²⁵Na in Elliott's model with Majorana exchange and spin–orbit coupling: Casimir bounds

²⁵Na is modelled as three protons and six neutrons in the sd shell, a finite basis of six oscillator orbitals, outside ¹⁶O. In MeV,
H = −0.02 Q·Q − M − 2 Σl·s,
where Q = Σ √(16π/5) r²Y₂ is Elliott's quadrupole operator within the shell (oscillator length 1), M sums the exchange of positions over all pairs, and Σl·s is the spin–orbit coupling. Bound the ground-state energy E.

Bounds are rounded outwards (lower ones down, upper ones up). Gaps come from the printed numbers.

E is at least the sum of the terms' separate minima, which group theory bounds. Q·Q = 4C − 3L(L + 1) ≤ 4C, with the SU(3) Casimir C = λ² + μ² + λμ + 3λ + 3μ. The orbital symmetry is a Young diagram of 9 boxes, with at most four columns (for the four spin–isospin states), the first two holding at least 6. Its greatest C comes from giving its rows to orbitals (n_z, n_x, n_y) in an extreme order, with λ = Σ(n_z − n_x) and μ = Σ(n_x − n_y). For [4 3 2],
4·(2,0,0) + 3·(1,1,0) + 2·(1,0,1) = (13, 3, 2), so (λ, μ) = (10, 1) and C = 144.
Another order gives 4·(2,0,0) + 3·(1,1,0) + 2·(0,2,0) = (11, 7, 0), so (λ, μ) = (4, 7) and C = 126.
M is fixed by the diagram, as pairs in a row minus pairs in a column: 10 − 7 = 3.
The best eight of the 13 diagrams are:
diagram | quanta | (λ, μ) | C | M | −0.08 C − M
[4 3 2] | (13, 3, 2) | (10, 1) | 144 | 3 | −14.52
[4 3 1 1] | 4·(2,0,0) + 3·(1,1,0) + (1,0,1) + (0,2,0) = (12, 5, 1) | (7, 4) | 126 | 1 | −11.08
[3 3 3] | 3·(2,0,0) + 3·(1,1,0) + 3·(1,0,1) = (12, 3, 3) | (9, 0) | 108 | 0 | −8.64
[4 2 2 1] | 4·(2,0,0) + 2·(1,1,0) + 2·(1,0,1) + (0,2,0) = (12, 4, 2) | (8, 2) | 114 | −1 | −8.12
[3 3 2 1] | 3·(2,0,0) + 3·(1,1,0) + 2·(1,0,1) + (0,2,0) = (11, 5, 2) | (6, 3) | 90 | −3 | −4.2
[4 2 1 1 1] | 4·(2,0,0) + 2·(1,1,0) + (1,0,1) + (0,2,0) + (0,1,1) = (11, 5, 2) | (6, 3) | 90 | −4 | −3.2
[3 3 1 1 1] | 3·(2,0,0) + 3·(1,1,0) + (1,0,1) + (0,2,0) + (0,1,1) = (10, 6, 2) | (4, 4) | 72 | −6 | 0.24
[3 2 2 2] | 3·(2,0,0) + 2·(1,1,0) + 2·(1,0,1) + 2·(0,2,0) = (10, 6, 2) | (4, 4) | 72 | −6 | 0.24

Next, l·s is 1 in d5/2, 0 in s1/2 and −3/2 in d3/2. Filling in that order with protons and with neutrons, Σl·s ≤ [3·1] + [6·1] = 9. Together, E ≥ −14.52 − 2·9 = −32.52 MeV.

The density-matrix conditions DQG (⟨O†O⟩ ≥ 0 for O quadratic in the nucleon operators) and T1, T2 (⟨O†O + OO†⟩ ≥ 0 for cubic O), averaged over isospin with ⟨T²⟩ ≥ 15/4, treat the terms together. The caps Q·Q ≤ 576, M ≤ 3 and Σl·s ≤ 9 can be added to them. Gaps to the best upper bound are shares of the quadrupole energy's cap, 11.52 MeV, and the relaxations' means are uncertified.
method | bound | gap | ⟨Q·Q⟩ | ⟨M⟩ | ⟨Σl·s⟩ | time
separate minima | ≥ −32.52 | 100% | – | – | – | –
DQG | ≥ −26.43 | 48% | 641.19 | 3.92 | 4.84 | 90 ms
DQG, caps | ≥ −26.16 | 45% | 576.00 | 3.00 | 5.82 | 90 ms
DQG, T1, T2 | ≥ −23.92 | 26% | 458.52 | 2.83 | 5.96 | 0.8 s
DQG, T1, T2, caps | ≥ −23.92 | 26% | 458.52 | 2.83 | 5.96 | 0.8 s
Hartree–Fock | ≤ −18.93 | – | 253.69 | −0.84 | 7.35 | 0.2 s
diagonalization | ≤ −20.95 | – | 301.97 | 0.43 | 7.24 | 2 s

The DQG optimum exceeds Q·Q's cap by 65.19 and M's cap by 0.92. Adding one cap alone raises its bound to −26.29 for Q·Q and −26.17 for M, and the other changes nothing to these digits. With T1 and T2, the caps add nothing to these digits. In the best trial state, the terms fall short of their caps by 0.02·(576 − 301.97) ≈ 5.48 MeV (Q·Q), 1·(3 − 0.43) ≈ 2.57 MeV (M) and 2·(9 − 7.24) ≈ 3.52 MeV (Σl·s). In all, −23.92 ≤ E ≤ −20.95 MeV, with the lower bound from the row for DQG, T1 and T2, whose own certificate isn't printed.